3 particles with the Riesz repulsion 1/r⁹ in a periodic 3D cell

3 identical classical particles lie in a periodic cell of volume 3, which is a right prism over a 60° rhombus, with c/a = √(8/3). They and their images interact by v(r) = 1/r⁹. Enclose e₀, the least value of the energy per particle e.

Bounds, including those on the frustration, are rounded outwards (lower ones down, upper ones up). Gaps come from the printed bounds.

The edges are 1.285, 1.285, 2.098, and the wave exp(2πik·x) with indices (n₁ n₂ n₃) has k² = q/39.623, where q = 32n₁² + 32n₂² + 9n₃² − 32n₁n₂. Take Ewald's split v = s + w with s = ∫ exp(−τr²) τ^(7/2) dτ/Γ(9/2) over τ > π, and let a hat denote the Fourier transform. Then e = b + ½ Σ s(r) + ½ Σ m ŵ(k). The first sum is over a particle's partners and images, averaged over particles, and the second over k ≠ 0, with m = |Σ exp(2πik·x)|²/9. The constant is b = [ŵ(0) − w(0)]/2 = 0.8246272. Both sums are nonnegative, and a particle's own images give 0.101, so e₀ ≥ 0.92.

A Bravais lattice fits if its reciprocal basis has integer indices with determinant ±3. The best found are:
basis | q | first three r (partners) | ½ Σ s | ½ Σ m ŵ | e, at most
(1 0 1) (0 1 1) (1 1 −1) | 41, 41, 41 | 1.02 (6), 1.285 (6), 1.583 (6) | 1.834408 | 0.282005 | 2.941041
(1 0 0) (0 1 1) (0 1 −2) | 32, 41, 68 | 0.82 (2), 1.106 (2), 1.285 (6) | 5.714 | 0.385 | 6.93
(1 0 0) (0 1 0) (0 0 3) | 32, 32, 81 | 0.699 (2), 1.285 (6), 1.399 (2) | 24.1 | 0.6 | 25.6
(0 0 1) (1 2 0) (1 −1 0) | 9, 96, 96 | 0.742 (6), 1.285 (6), 1.484 (6) | 41.7 | 2.0 | 44.6
None of 304 numerical descents beats the first.

Following Delsarte and Yudin, move a function g(x) = Σ g_k cos(2πk·x)/3 from the first sum to the second. Both stay nonnegative if g lies below s summed over images and g_k ≥ −ŵ(k), and the bound rises by [g₀ − g(0)]/2. Linear programs find g, and Taylor bounds on boxes prove the inequality. Gaps are relative to the 2.12 between b and the upper bound. Unused waves have g_k = 0, so their ½ Σ m ŵ is dropped, which is listed for the best trial on the same scale. The relaxed (dual) optimum can give an unused wave an impossible m ≤ −0.002, and the first with k² < 5.5 is named.
q up to | waves | lower bound | gap | dropped | violated | seconds
9 | 2 | 2.657 | 13% | 13% | – | 0.1
41 | 22 | 2.9139 | 1.3% | 1.3% | – | 0.06
96 | 42 | 2.940966 | 0.0035% | under 0.1% | – | 0.1 (second of two passes)
144 | 98 | 2.941024 | 0.00080% | under 0.1% | – | 0.07
So 2.941024 ≤ e₀ ≤ 2.941041. The smallest gaps also reflect the solver's tolerance, which tightens from row to row.

Some waves of the best certificate, with m averaged over those related by symmetry (uncertified; 0 means zero within the solvers' tolerance):
indices | number | q | k | ŵ | ŵ + g_k | m, relaxed | m, trial
(0 0 1) | 2 | 9 | 0.477 | 1.85 | 8.72 | 0 | 0
(1 1 0) | 6 | 32 | 0.899 | 0.196 | 0.033 | 0 | 0
(0 0 2) | 2 | 36 | 0.953 | 0.135 | 0.0061 | 0 | 0
(1 1 1) | 12 | 41 | 1.017 | 0.0850 | 0 | 0.50 | 0.50
(1 1 2) | 12 | 68 | 1.310 | 0.00750 | 0 | 0.50 | 0.50
(0 0 3) | 2 | 81 | 1.430 | 0.00239 | 0 | 1 | 1
(2 1 0) | 6 | 96 | 1.557 | 0.000650 | 0 | 1 | 1
(2 1 1) | 12 | 105 | 1.628 | 0.000299 | 0.0071 | 0 | 0
(1 1 3) | 12 | 113 | 1.689 | 0.000150 | 0.0023 | 0 | 0

The infinite fcc crystal has e = 2.208391. This cell provably frustrates it, by between 0.732 and 0.733 per particle.